Inner projections for two electrons on a 3-sphere

Two electrons on the surface of a 3-sphere in ℝ⁴ have H = −½(∇₁² + ∇₂²) + V, with V = 3/r along the chord r, for unit radius. For a radius of 3 bohr the energy is E/9 hartree. E is the second level of symmetry ¹D°, whose states are functions of r times (x₁y₂ − x₂y₁)(z₁ − z₂) + (x₁z₂ − x₂z₁)(y₁ − y₂).

Bounds are rounded outwards (lower ones down, upper ones up). Gaps come from the printed numbers.

Write the state as f(r) times the free state with orbital momenta 1 and 2. On f, H = 11/2 + K + V, and means ⟨…⟩ have the weight r⁶(4 − r²)^(3/2) on [0, 2]. Here Krᵏ = ¼k(k + 10) rᵏ − k(k + 5) rᵏ⁻², so Kr = −6/r + (11/4)r and Kr² = −14 + 6r². Its levels are 0, 6, 14, 24, … ⟨Krᵏ⟩ = 0 and ⟨r⟩ = μ = (16384/3465)/π ≈ 1.505105 give ⟨r⁻¹⟩ = (11/24)μ, ⟨r²⟩ = 7/3, ⟨r³⟩ = (32/13)μ, ⟨r⁴⟩ = 6 and ⟨r⁵⟩ = (256/39)μ.

Schwarz's inequality gives V ≥ |g⟩⟨g|/⟨g²/V⟩ for any g. Choosing g = (K − ε)f makes this weaker repulsion solvable: it lifts as many of K's levels above ε as the quadratic form G = ⟨fg⟩ + ⟨g²/V⟩ has negative directions. Try f = 1 − (3/7)r², with Kf = 6 − (18/7)r² and 1/V = r/3:
⟨f²⟩ = ⟨1 − (6/7)r² + (9/49)r⁴⟩ = 1 − 2 + 54/49 = 5/49
⟨rf²⟩ = ⟨r − (6/7)r³ + (9/49)r⁵⟩ = μ − (192/91)μ + (768/637)μ = (61/637)μ.
So G ≈ 0.048044(ε − 6)² − 0.10204(ε − 6), negative from 6.000 to 8.124. Hence E − 11/2 ≥ 8.123.

At ε = 8.322, one of two levels must be lifted:
f = 1 + 1.44r − 1.34r²
g = −8.64/r + 10.438 − 8.02368r + 3.11148r²
⟨fg⟩ ≈ −0.910256
⟨g²/V⟩ ≈ 0.910045.
G ≈ −0.000211 < 0, so E − 11/2 ≥ 8.322. Bazley's projection on 2, 3, 4, 8 and 16 of K's eigenfunctions gives 8.216, 8.312, 8.3256, 8.33072 and 8.3309265.

Building f from the first n of 1, r, r², …, with Rayleigh–Ritz in the same, encloses E − 11/2. Gaps are relative to V's shift of this level, about 2.33.
n | lower | upper | gap | time
3 | 8.3225 | 8.3326 | 0.43% | 10 ms
4 | 8.330923 | 8.330934 | 0.00047% | 10 ms
6 | 8.33093229855 | 8.33093229940 | 3.6×10⁻⁸% | 20 ms
So 13.83093229855 ≤ E ≤ 13.83093229940.